Raising a lower bound with dressed operators: one C–O σ bond and one unpaired electron of Sc(CO)₂ with its C4–O5 bond stretched to 1.55 Å

Sc(CO)₂, linear at the metal, with its C4–O5 bond stretched from 1.15 to 1.55 Å. We keep 3 electrons in 3 localized ROHF/def2-SVP orbitals of the doublet, and freeze the other 46. Filled in the mean field: 1 = σ(C4–O5). Half filled: 2 = p(C4). Empty: 3 = σ*(C4–O5).

Let a_p and b_p remove an up and a down electron from orbital p, and E_pq = a_p†a_q + b_p†b_q. Then H = Σ h_pq E_pq + ½ Σ (pq|rs) (E_pq E_rs − δ_qr E_ps) is defined by these rounded integrals, with h_pq = h_qp and (pq|rs) = (qp|rs) = (rs|pq). Any others are set to zero. That can drop small repulsion integrals. With that and the rounding, this H is only a model of the active space. Energies are in millihartree.
h11 = −1898, h22 = −1161, h33 = −1105, h13 = 5
(11|11) = 731, (11|22) = 411, (11|33) = 664, (22|22) = 461, (22|33) = 434, (33|33) = 654
(12|12) = 13, (13|13) = 191, (23|23) = 23
(11|13) = −68, (22|13) = 69, (33|13) = −40
(12|23) = 12

E₀ is the lowest energy of this finite-basis H for 3 electrons with total spin 1/2. ⟨H⟩ is linear in the moments γ_pq = ⟨E_pq⟩ and Γ(pq|rs) = ⟨E_pq E_rs⟩ − δ_qr γ_ps, the spin-free one- and two-electron reduced density matrices (RDMs). As H is real, we can take the state to be real, with γ_pq = γ_qp and Γ(pq|rs) = Γ(rs|pq) = Γ(qp|sr). Minimizing ⟨H⟩ over all values of the moments that meet a chosen set of necessary conditions is a semidefinite program, and gives a lower bound (the variational 2-RDM method, or bootstrap).

Our operators are the excitations E_pq, the triplet excitations M_pq = √6 b_p†a_q, the singlet pairs S_pq = b_q a_p + b_p a_q, the triplet pairs T_pq = √6 a_q a_p, the hole pairs S† and T†, and c_p = √2 a_p and c†. The square roots only clear fractions. Averaging a state over all directions of its spin leaves γ and Γ unchanged, so we always do so, for trial states too. Then γ and Γ determine the averages of our operators' products. Normal ordering gives
⟨E_pq†E_rs⟩ = δ_pr γ_qs + Γ(qp|rs)
⟨M_pq†M_rs⟩ = 3δ_pr γ_qs − Γ(qp|rs) − 2Γ(qs|rp)
⟨S_pq†S_rs⟩ = Γ(pr|qs) + Γ(ps|qr)
For holes, add 2δ_pq w_rs + 2δ_rs w_pq − δ_ps w_rq − δ_rq w_ps to each Γ(pq|rs), where w = δ − γ.

The N-representability conditions that we impose are:
- Sum rules, two for the number of electrons and one for the total spin: Σ γ_pp = 3, Σ_r Γ(pq|rr) = 2γ_pq and Σ Γ(pq|qp) = 0.
- Box bounds: 0 ≤ γ_pp ≤ 2, 0 ≤ Γ(pp|qq) ≤ 4, and any other γ is within ±1 and Γ within ±2.
- ⟨A†A⟩ ≥ 0 for each single operator A above.
- The square O†O has ⟨O†O⟩ ≥ 0 for every real combination O of the operators in a chosen basis, so that their moment matrix ⟨A†B⟩ is positive semidefinite. It has a block for each type of operator, and the constant 1 counts as type E. Complete blocks give the P (S, T), Q (S†, T†) and G (E, M) conditions.

This H is small enough to diagonalize, so we do that first. To make a trial state, we take the main kets of the exact lowest state, and optimize and round their amplitudes. This trial state, which we don't normalize, gives an upper bound. In its kets, pq creates the singlet pair a_p†b_q† + a_q†b_p†, pp creates a_p†b_p†, and a lone p creates a_p†.
ψ = 200|11 2⟩ − 24|33 2⟩ − 4|12 3⟩ − |13 2⟩
Its energy is U ≈ −3440.712, and its correlation energy, counted from its first ket, is 24. The orbitals hold 1.97, 1.00 and 0.03 electrons. By the gap we mean U minus the lower bound, and by a gain or loss a rise or fall of the lower bound. We also solve with complete blocks beforehand, and use that bound and E₀ to judge our progress and decide when to stop.

We start with these operators in the basis:
Complete blocks: S, T
The bound is then −3495.0.

The solver's cost grows with the size of the moment matrix, so here we add dressed operators: fixed combinations of up to 8 terms, each of which takes only one row. To find candidates, we take the matrix that each block would have if it were complete, as 1 − θ times its value at the minimizer plus θ times its value in ψ. We search it for small submatrices with a negative eigenvalue, and round the lowest eigenvectors of the most promising. There are three ways to use each: imposing only its own square, adding it to the basis as one operator, so that it can mix with the others in its block, and adding each of its terms separately. Each way includes the one before. At each step we try each candidate as one operator, and keep the one that gains most. Afterwards we compare the three ways for the winner and a random sample of the others. Choices are made before rounding, and ties or very near ties are broken arbitrarily. Gains, losses and computed bounds follow from the rounded gaps, so a very small gain or loss shows as zero. Moments, matrix entries, weights and other diagnostics are each rounded from unrounded values, so they can disagree in the last digits, or show as zero when small. Numbers are computed in floating point unless they are called proved. Proved bounds are rounded outwards, and the windows between them come from the printed numbers, as do percentages. By the minimizer we mean the optimal moments, taken near their analytic centre if they aren't unique.

The dual solution is a certificate: it writes ⟨H⟩ as the bound plus nonnegative terms, such as weighted squares. A term's slack is its value in ψ, so the slacks add up to the gap and show where the bound, or ψ, falls short. In a tight certificate, an operator's square can therefore have a large weight only if the operator nearly annihilates ψ. A certificate's split into squares isn't unique, so squares that we quote in different places can come from different splits. If a square averages to −v at the minimizer, forcing it up to zero should raise the bound by about kv²/2, where k is its stiffness. A new operator often gains more than that, since it allows other squares too. One extra solve gives the stiffness of every square: 1/k = gᵀ(∇²Φ)⁻¹g, where g is the gradient of that average with respect to the independent moments, and Φ = −μ Σ log det is the interior-point solver's barrier, summed over the blocks and scalar inequalities, at the central path's point with μ = gap/200.

Step 1. The gap is 54.3. We try 12 candidates, and show 4.
Terms with most slack, taking at most one from each block: the square of T23 − 0.16 T12 with weight 185 has 25; the square of S13 − 0.74 S33 − 0.27 S11 − 0.09 S22 with weight 168 has 20.
The off-diagonal moments that lower the minimizer's energy most, relative to ψ, are Γ(13|22) = −0.34 (0.01 in ψ; coefficient 138 in ⟨H⟩, counting every term with this moment), Γ(13|13) = −0.39 (−0.24 in ψ; coefficient 191 in ⟨H⟩) and Γ(11|13) = 0.21 (0.01 in ψ; coefficient −136 in ⟨H⟩).
The minimizer has Γ(13|22) = −0.34 (0.01 in ψ; coefficient 138 in ⟨H⟩). For A = E13, B = E22, C = E11 and D = E31,
⟨A†A⟩ = γ33 + Γ(13|31) = 0.10
⟨A†B⟩ = Γ(13|22) = −0.34, ⟨B†B⟩ = γ22 + Γ(22|22) = 1.00
⟨A†C⟩ = γ13 + Γ(11|13) = 0.12, ⟨B†C⟩ = Γ(11|22) = 1.94, ⟨C†C⟩ = γ11 + Γ(11|11) = 3.79
⟨A†D⟩ = Γ(13|13) = −0.39, ⟨B†D⟩ = Γ(13|22) = −0.34, ⟨C†D⟩ = Γ(11|13) = 0.21, ⟨D†D⟩ = γ11 + Γ(13|31) = 1.94
So O = A + B − 0.5C + 0.4D has ⟨O†O⟩ = −1.1, against 0.17 in ψ.
θ | O | ⟨O†O⟩ | in ψ | k | kv²/2 | gain from its square | as one operator | as separate terms
0 | E13 + E22 − 0.5 E11 + 0.4 E31 | −1.1 | 0.17 | 110 | 67 | 36.1 | 36.1 | 49.3
0.7 | M13 + 0.9 M11 − 0.1 M31 | −1.4 | <0.01 | 66 | 65 | 40.1 | 40.1 | 49.7
0 | S11† − S13† | −1.1 | 0.05 | 100 | 61 | 41.2 | 41.2 | 42.5
0.7 | S11† − 0.9 S13† + 0.1 S33† | −1.1 | <0.01 | 120 | 73 | 48.5 | 48.5 | 49.9
We keep S11† − 0.9 S13† + 0.1 S33†. To see why S11† and S33† go together, note that S11†|33 2⟩ = S33†|11 2⟩. These kets have amplitudes −24 and 200 in ψ, so they cancel in S11† + 0.12 S33†. Its square averages to 0 in ψ, against 0.057 for S11† alone.

Step 2. The gap is 5.77. We try 11 candidates, and show 5.
Terms with most slack: the square of S23 + 0.12 S12 with weight 85 has 1.8; the square of T23 + 0.1 T12 with weight 22 has 1.4; the square of E12 with weight 52 has 0.8.
The minimizer has Γ(12|23) = −0.20 (−0.04 in ψ; coefficient 24 in ⟨H⟩), Γ(11|33) = 0.017 (0.001 in ψ), Γ(13|13) = −0.275 (−0.24 in ψ; coefficient 191 in ⟨H⟩), γ11 = 1.97, γ22 = 0.99, γ33 = 0.038, Γ(13|22) = 0.09, Γ(13|31) = −0.009 and Γ(22|22) = 0.01. For O = M13 − 0.1 M22 − 0.1 M31,
⟨O†O⟩ = [3γ33 − 2Γ(11|33) − Γ(13|31)] + 0.01[3γ22 − 3Γ(22|22)] + 0.01[3γ11 − 2Γ(11|33) − Γ(13|31)] + 0.18[2Γ(12|23) + Γ(13|22)] + 0.6Γ(13|13) = 0.089 + 0.029 + 0.059 − 0.056 − 0.165 = −0.044, against 0.022 in ψ.
θ | O | ⟨O†O⟩ | in ψ | k | kv²/2 | gain from its square | as one operator | as separate terms
0 | E12 + 0.2 E32 | −0.042 | 0.040 | 1200 | 1.1 | 0.62 | 0.62 | 1.19
0.7 | E13 + 0.13 E31 | −0.0085 | 0.00030 | 12000 | 0.43 | 1.05 | 1.05 | 1.05
0 | M13 − 0.1 M22 − 0.1 M31 | −0.044 | 0.022 | 11000 | 11 | 2.61 | 2.61 | 4.95
0.7 | M13 − 0.3 M11 − 0.13 M31 − 0.04 M22 | −0.052 | 0.0019 | 1200 | 1.6 | 3.90 | 3.90 | 5.14
0 | S11† + S22† | −0.40 | 0.057 | 10 | 0.80 | 0.55 | 0.78 | 0.83
We keep M13 − 0.3 M11 − 0.13 M31 − 0.04 M22. Note that M13|33 2⟩ = −M31|11 2⟩. These kets have amplitudes −24 and 200 in ψ, so they cancel in M13 − 0.12 M31. Its square averages to 0.0012 in ψ, against 0.086 for M13 alone.

Step 3. The gap is 1.865. We try 12 candidates, and show 6.
Terms with most slack: the square of S22 + 0.92 S13 + 0.44 S33 + 0.14 S11 with weight 30 has 0.90; the square of M13 − 0.3 M11 − 0.13 M31 − 0.04 M22 with weight 152 has 0.29.
The minimizer has γ13 = −0.03 (0.01 in ψ; coefficient 10 in ⟨H⟩) and Γ(13|13) = −0.34 (−0.24 in ψ; coefficient 191 in ⟨H⟩). For A = M11, B = M13 and C = M31,
⟨A†A⟩ = 3γ11 − 3Γ(11|11) = 0
⟨A†B⟩ = 3γ13 − 3Γ(11|13) = −0.012, ⟨B†B⟩ = 3γ33 − 2Γ(11|33) − Γ(13|31) = 0.176
⟨A†C⟩ = −3Γ(11|13) = 0.07, ⟨B†C⟩ = −3Γ(13|13) = 1.01, ⟨C†C⟩ = 3γ11 − 2Γ(11|33) − Γ(13|31) = 5.82
So O = A + B − 0.2C has ⟨O†O⟩ = −0.047, against 0.046 in ψ.
θ | O | ⟨O†O⟩ | in ψ | k | kv²/2 | gain from its square | as one operator | as separate terms
0.7 | E13 + 0.9 E22 + 0.14 E31 − 0.9 | −0.011 | 0.0009 | 29000 | 1.8 | 0.412 | 0.412 | 0.488
0 | M13 + 0.6 M11 − 0.2 M31 − 0.1 M22 | −0.072 | 0.062 | 440 | 1.1 | 0.242 | 0.451 | 1.231
0.7 | M13 + 0.7 M11 − 0.13 M31 − 0.05 M22 | −0.052 | 0.0050 | 2600 | 3.5 | 0.702 | 0.722 | 1.231
0 | M11 + M13 − 0.2 M31 | −0.047 | 0.046 | 850 | 0.94 | 0.256 | 0.443 | 1.231
0.7 | S11† + S22† + 0.1 S33† | −0.35 | 0.002 | 6.7 | 0.41 | 0.378 | 0.379 | 1.270
0.7 | S22† + 0.5 S11† | −0.16 | 0.014 | 26 | 0.33 | 0.301 | 0.330 | 1.258
We keep M13 + 0.7 M11 − 0.13 M31 − 0.05 M22. Since M13 puts an electron into the nearly full σ(C4–O5), it nearly annihilates ψ, and its square averages to only 0.086 there.

Step 4. The gap is 1.143. We try 7 candidates, and show 5.
Terms with most slack: the square of S22 + 0.57 S13 + 0.04 S11 + 0.03 S33 with weight 62 has 0.43; the square of M13 − 0.13 M31 − 0.1 M11 − 0.04 M22 with weight 161 has 0.35.
The minimizer has γ13 = 0.000 (0.009 in ψ; coefficient 10 in ⟨H⟩). For A = M13, B = M11 and C = M31,
⟨A†A⟩ = 3γ33 − 2Γ(11|33) − Γ(13|31) = 0.0856
⟨A†B⟩ = 3γ13 − 3Γ(11|13) = −0.0017, ⟨B†B⟩ = 3γ11 − 3Γ(11|11) = 0
⟨A†C⟩ = −3Γ(13|13) = 0.717, ⟨B†C⟩ = −3Γ(11|13) = −0.001, ⟨C†C⟩ = 3γ11 − 2Γ(11|33) − Γ(13|31) = 5.91
So O = A + 0.7B − 0.12C has ⟨O†O⟩ = −0.0036, against 0.0021 in ψ.
θ | O | ⟨O†O⟩ | in ψ | k | kv²/2 | gain from its square | as one operator | as separate terms
0 | E13 + 0.12 E31 | −0.0013 | 0.00010 | 55000 | 0.046 | 0.031 | 0.031 | 0.034
0 | M13 + 0.7 M11 − 0.12 M31 | −0.0036 | 0.0021 | 30000 | 0.19 | 0.076 | 0.226 | 0.509
0.7 | M13 − 0.12 M31 − 0.02 M22 | −0.0023 | 0.00007 | 120000 | 0.32 | 0.278 | 0.507 | 0.509
0 | S22† + 0.8 S11† | −0.20 | 0.036 | 15 | 0.30 | 0.277 | 0.346 | 0.545
0 | S11† + S22† + 0.1 S33† | −0.30 | 0.002 | 10 | 0.45 | 0.385 | 0.385 | 0.556
We keep M13 − 0.12 M31 − 0.02 M22.

Step 5. The gap is 0.636. We try 8 candidates, and show 5.
Terms with most slack: the square of S22 + 0.08 S33 − 0.04 S13 + 0.04 S11 with weight 89 has 0.30; the square of M13 + 0.15 M11 − 0.12 M31 − 0.03 M22 with weight 248 has 0.08.
The minimizer has Γ(12|12) = −0.055 (0.00 in ψ; coefficient 13 in ⟨H⟩), γ11 = 1.965, γ22 = 1.000, Γ(11|11) = 1.96 and Γ(22|22) = 0.002. For O = S22† + 0.7 S11†,
⟨O†O⟩ = [4 − 4γ22 + 2Γ(22|22)] + 0.49[4 − 4γ11 + 2Γ(11|11)] + 2.8Γ(12|12) = 0.004 + 0.029 − 0.154 = −0.121, against 0.028 in ψ.
θ | O | ⟨O†O⟩ | in ψ | k | kv²/2 | gain from its square | as one operator | as separate terms
0 | E13 + 0.13 E31 | −0.00073 | 0.00030 | 18000 | 0.005 | 0.002 | 0.002 | 0.002
0.7 | E13 + 0.21 E22 + 0.12 E31 − 0.11 E11 − 0.1 E33 | −0.00074 | 0 | 69000 | 0.019 | 0.008 | 0.008 | 0.011
0.7 | E13 + 0.12 E31 − 0.005 E11 | −0.00047 | 0.000001 | 68000 | 0.008 | 0.004 | 0.004 | 0.004
0 | S22† + 0.7 S11† | −0.12 | 0.028 | 24 | 0.17 | 0.158 | 0.208 | 0.307
0 | S11† + S22† + 0.1 S33† | −0.21 | 0.002 | 12 | 0.26 | 0.262 | 0.262 | 0.351
We keep S11† + S22† + 0.1 S33†. Since S11† puts an electron into the nearly full σ(C4–O5), it nearly annihilates ψ, and its square averages to only 0.057 there.

With 5 dressed operators, the bound is −3441.086 and the gap is 0.374. We stop here, because the gap meets our target of 0.454. We did try 13 more candidates, which would have gained up to 0.038, but we leave them out. The operators' squares alone would leave a gap of 0.657, and their separate terms (8 operators) would leave 0.261.
For comparison, a greedy search with up to 5 plain operators picks these, with the gap after each: S11† and S13† → 11.81; S33† → 4.42; S12† and S23† → 3.13.

Completing every block, which gives all of P, Q and G, would leave a gap of 0.183. Adding the T1 and T2 conditions as well, ⟨O†O + OO†⟩ ≥ 0 for every cubic O, would leave 0.014.

The sum-of-squares certificate for the conditions that we chose, rounded to rational numbers and verified in exact arithmetic, proves E₀ ≥ −3441.086. These are some of its main squares:
weight | operator | slack
316 | S13 − 0.16 S33 + … | 0.0004
242 | M13 + 0.16 M11 − 0.12 M31 − 0.03 M22 | 0.095
87 | S22 + 0.08 S33 + … | 0.001
10 | S11† − 0.68 S13† + 0.24 S22† + 0.1 S33† | 0.011
6.7 | S33 + 0.14 S11 | 0.008
Note that S33|33 2⟩ = S11|11 2⟩. These kets have amplitudes −24 and 200 in ψ, so they cancel in S33 + 0.12 S11. Its square averages to 0 in ψ, against 0.057 for S33 alone.

With the trial state, we have proved −3441.086 ≤ E₀ ≤ −3440.711, a window of 0.375, or 1.6% of ψ's correlation energy. Our earlier diagonalization gave E₀ ≈ −3440.726, so the lower bound is off by 0.360 and the upper by 0.015.